Density-matrix bounds for doublet MgAl as its bond stretches, (5e, 8o)

The bond length is set to r = 2.5, 2.9, 3.5, 4.2, 4.9, 5.8 and 7.2 Å. At each point H is the Coulomb Hamiltonian of 5 electrons in the 8 natural orbitals of a ²B₂ CASSCF/def2-SVP solution, with 10 inner orbitals (6 a₁, 2 b₁, 2 b₂) kept full. This finite model is defined by its integrals in double precision, and its lower bounds say nothing about the continuum.

Orbitals at 2.9 Å (C2v labels; main atomic weights):
1 (a₁): σ; Al 3s 76%, Mg 3s 20%
2 (a₁): nonbonding σ; Mg 3s 60%, Al 3s 21%
3 (b₂): Al 3pπ
4 (a₁): σ; Al 3p 58%, Mg 3p 27%
5 (b₁): π; Al 3p 76%, Mg 3p 20%
6 (b₂): Mg 3pπ
7 (b₁): π*; Mg 3p 75%, Al 3p 20%
8 (a₁): σ*; Mg 3p 51%, Al 3p 17%, non-valence 26%

E(r) is H's lowest doublet eigenvalue, in millihartree (mEh) from −441.316 hartree. The correlation energy will mean its depth below Φ, the high-spin determinant of these orbitals with most weight in that state. How do the lower bounds hold up along this path, and what do they prove about its shape?

Energy bounds are rounded outwards (lower ones down, upper ones up). The gaps and percentages that follow come from the printed numbers, and are rounded up where marked ≤.

⟨H⟩ is linear in the one- and two-electron density matrices (the moments), so its minimum under conditions that every state obeys is a lower bound, here certified in interval arithmetic. The minimizing moments are called the optimum. With annihilators a, occupations n = a†a and their total N, ⟨B†B⟩ ≥ 0 for any linear combination B of monomials aa (D), a†a† (Q) or a†a (G). For aaa (T1) or a†aa (T2), the three-electron terms cancel in ⟨B†B + BB†⟩ ≥ 0. With S_z = S = 1/2, the sum rules are ⟨X(N↑ − 3)⟩ = ⟨X(N↓ − 2)⟩ = ⟨XS₊⟩ = 0 for X = 1 or a†a.

Full CI gives the trial state Ψ (²B₂), which is numerically exact, so the gaps below are the lower bounds' own slack.
r | natural occupations | weight of Φ | correlation energy | E ≤
2.5 Å | 1.93 1.80 0.99 0.15 0.05 0.03 0.03 0.02 | 0.86 | 65.5 | −49.543
2.9 Å | 1.93 1.82 0.99 0.12 0.05 0.04 0.03 0.02 | 0.87 | 61.2 | −61.362
3.5 Å | 1.92 1.84 1.00 0.08 0.05 0.04 0.04 0.03 | 0.88 | 56.1 | −61.077
4.2 Å | 1.91 1.85 1.00 0.06 0.05 0.05 0.04 0.04 | 0.88 | 55.0 | −60.356
4.9 Å | 1.91 1.85 1.00 0.05 0.05 0.05 0.04 0.04 | 0.88 | 54.9 | −60.092
5.8 Å | 1.91 1.85 1.00 0.05 0.05 0.05 0.04 0.04 | 0.88 | 54.7 | −59.845
7.2 Å | 1.91 1.85 1.00 0.05 0.05 0.05 0.04 0.04 | 0.88 | 54.6 | −59.695

Lower bounds, with each gap as a share of the correlation energy:
r | DQ | DQG | DQG+T1 | DQG+T1+T2
2.5 Å | −243.0 (295%) | −61.89 (19%) | −59.35 (15%) | −50.139 (0.91%)
2.9 Å | −275 (349%) | −73.37 (20%) | −70.80 (15%) | −61.890 (0.86%)
3.5 Å | −300 (426%) | −69.01 (14%) | −66.89 (10%) | −61.298 (0.39%)
4.2 Å | −322 (476%) | −63.45 (5.6%) | −62.39 (3.7%) | −60.403 (0.085%)
4.9 Å | −341 (512%) | −61.446 (2.5%) | −60.778 (1.2%) | −60.104 (0.022%)
5.8 Å | −367 (562%) | −60.582 (1.3%) | −60.062 (0.40%) | −59.848 (0.0055%)
7.2 Å | −406 (634%) | −60.241 (1.0%) | −59.768 (0.13%) | −59.697 (≤ 0.0037%)
mean seconds | 0.9 | 1.5 | 3.0 | 19

Next is the DQG optimum, uncertified. An eigenvalue is the least value of a condition's mean square over B with coefficients of norm 1 (– if above −10⁻⁵).
r | DQG gap | largest difference from Ψ's occupations | T1 eigenvalue | T2 eigenvalue | gap closed by T1
2.5 Å | 12.347 | 0.042 | −0.014 | −0.031 | 21%
2.9 Å | 12.008 | 0.064 | −0.020 | −0.037 | 21%
3.5 Å | 7.933 | 0.063 | −0.018 | −0.037 | 27%
4.2 Å | 3.094 | 0.033 | −0.016 | −0.027 | 34%
4.9 Å | 1.354 | 0.021 | −0.018 | −0.028 | 49%
5.8 Å | 0.737 | 0.015 | −0.020 | −0.040 | 71%
7.2 Å | 0.546 | 0.013 | −0.021 | −0.043 | 87%

At 2.5 Å, where the DQG gap is largest in mEh, Ψ has the leading weights |22100000⟩ 0.858, |20120000⟩ 0.057, |11101010⟩ 0.014 (digits are occupations of that point's natural orbitals, in order). The DQG optimum violates T2, for example on orbitals 1 [σ] and 2 [nonbonding σ]. For B = a†₁↓a₂↑a₁↑ (braces are anticommutators), {B†, B} = n₁↑(1−n₁↓)n₂↑ + (1−n₁↑)n₁↓(1−n₂↑) = n₁↓ − n₁↑n₁↓ + n₁↑n₂↑ − n₁↓n₂↑ has the mean 0.007 in Ψ, but −0.007 in that optimum. Alone, this inequality gives E ≥ −61.83, closing 0.5% of the gap.

That optimum also violates T1, for example on orbitals 1 [σ], 2 [nonbonding σ], 3 [π], 4 [nonbonding σ], 5 [Al 3pπ] and 6 [π*]. Take B₁ = a₆↑a₅↑a₂↑, B₂ = a₅↑a₄↑a₃↑ and B₃ = a₆↑a₅↑a₁↑.
rounded mean of | Ψ | DQG
{B₁†, B₁} = n₂↑n₅↑n₆↑ + (1−n₂↑)(1−n₅↑)(1−n₆↑) = 1 − n₂↑ − n₅↑ − n₆↑ + n₂↑n₅↑ + n₂↑n₆↑ + n₅↑n₆↑ | 0.0731 | 0.0834
{B₂†, B₂} = n₃↑n₄↑n₅↑ + (1−n₃↑)(1−n₄↑)(1−n₅↑) | 0.0143 | 0.0081
{B₃†, B₃} = n₁↑n₅↑n₆↑ + (1−n₁↑)(1−n₅↑)(1−n₆↑) | 0.0096 | 0.0080
{B₁†, B₂} = −[n₅↑ + (1−n₅↑)]a†₂↑a†₆↑a₄↑a₃↑ = −a†₂↑a†₆↑a₄↑a₃↑ | 0.0201 | 0.0269
{B₁†, B₃} = [n₅↑n₆↑ − (1−n₅↑)(1−n₆↑)]a†₂↑a₁↑ = −(1 − n₅↑ − n₆↑)a†₂↑a₁↑ | −0.0069 | −0.0065
{B₂†, B₃} = −[n₅↑ + (1−n₅↑)]a†₃↑a†₄↑a₆↑a₁↑ = −a†₃↑a†₄↑a₆↑a₁↑ | 0.0008 | 0.0035
For B = B₁ − 3B₂ + 2B₃, the last column gives ⟨B†B + BB†⟩ = 0.0834 + 9×0.0081 + 4×0.0080 − 6×0.0269 − 4×0.0065 − 12×0.0035 = −0.0411, against 0.0824 in Ψ. Alone, this 3×3 block gives E ≥ −61.87, closing 0.2% of the gap.

At 2.9 Å, Ψ has the leading weights |22100000⟩ 0.865, |20120000⟩ 0.043, |11101010⟩ 0.014. The DQG optimum violates T2, for example on orbitals 1 [σ] and 2 [nonbonding σ]. For B = a†₁↓a₂↑a₁↑, {B†, B} = n₁↑(1−n₁↓)n₂↑ + (1−n₁↑)n₁↓(1−n₂↑) = n₁↓ − n₁↑n₁↓ + n₁↑n₂↑ − n₁↓n₂↑ has the mean 0.006 in Ψ, but −0.008 in that optimum. Alone, this inequality gives E ≥ −73.30, closing 0.6% of the gap.

That optimum also violates T1, for example on orbitals 2 [nonbonding σ], 3 [Al 3pπ], 4 [σ], 5 [π] and 6 [Mg 3pπ]. Take B₁ = a₆↑a₅↑a₂↑ and B₂ = a₅↑a₄↑a₃↑.
rounded mean of | Ψ | DQG
{B₁†, B₁} = n₂↑n₅↑n₆↑ + (1−n₂↑)(1−n₅↑)(1−n₆↑) = 1 − n₂↑ − n₅↑ − n₆↑ + n₂↑n₅↑ + n₂↑n₆↑ + n₅↑n₆↑ | 0.0624 | 0.0669
{B₂†, B₂} = n₃↑n₄↑n₅↑ + (1−n₃↑)(1−n₄↑)(1−n₅↑) | 0.0128 | 0.0041
{B₁†, B₂} = −[n₅↑ + (1−n₅↑)]a†₂↑a†₆↑a₄↑a₃↑ = −a†₂↑a†₆↑a₄↑a₃↑ | 0.0162 | 0.0190
In the last column the cross term's size exceeds the Cauchy–Schwarz limit √(0.0669×0.0041) = 0.0166. For B = B₁ − 3B₂, ⟨B†B + BB†⟩ = 0.0669 + 9×0.0041 − 6×0.0190 = −0.0102, against 0.0804 in Ψ. Alone, this 2×2 block gains next to nothing.

At 7.2 Å, Ψ has the leading weights |22100000⟩ 0.884, |20120000⟩ 0.024, |20102000⟩ 0.024. The DQG optimum violates T2, for example on orbitals 1 [Al 3sσ], 2 [Mg 3sσ] and 5 [Mg 3pπ]. Take B₁ = a†₅↓a₂↑a₁↑ and B₂ = a†₂↓a₅↑a₁↑.
rounded mean of | Ψ | DQG
{B₁†, B₁} = n₁↑n₂↑(1−n₅↓) + (1−n₁↑)(1−n₂↑)n₅↓ = n₅↓ + n₁↑n₂↑ − n₁↑n₅↓ − n₂↑n₅↓ | 0.885 | 0.940
{B₂†, B₂} = n₁↑(1−n₂↓)n₅↑ + (1−n₁↑)n₂↓(1−n₅↑) | 0.064 | 0.007
{B₁†, B₂} = −[n₁↑ + (1−n₁↑)]a†₂↑a†₂↓a₅↓a₅↑ = −a†₂↑a†₂↓a₅↓a₅↑ | 0.153 | 0.152
In the last column the cross term's size exceeds the Cauchy–Schwarz limit √(0.940×0.007) = 0.081. For B = B₁ − 5B₂, ⟨B†B + BB†⟩ = 0.940 + 25×0.007 − 10×0.152 = −0.405, against 0.955 in Ψ. Alone, this 2×2 block, the better of two tried, gives E ≥ −60.239, closing 0.4% of the gap.

One point's lower bound and another's upper bound enclose E(7.2 Å) − E(2.9 Å), which the trial energies put at 1.667.
conditions | at least | at most | width over that
DQG | −60.241 − (−61.362) = 1.121 | −59.695 − (−73.37) = 13.675 | 753%
DQG+T1 | −59.768 − (−61.362) = 1.594 | −59.695 − (−70.80) = 11.105 | 571%
DQG+T1+T2 | −59.697 − (−61.362) = 1.665 | −59.695 − (−61.890) = 2.195 | 32%
DQG+T1+T2 proves that 2.9 Å is the lowest of these points in this orbital space, whereas DQG+T1 cannot rule out 3.5 Å or 4.2 Å.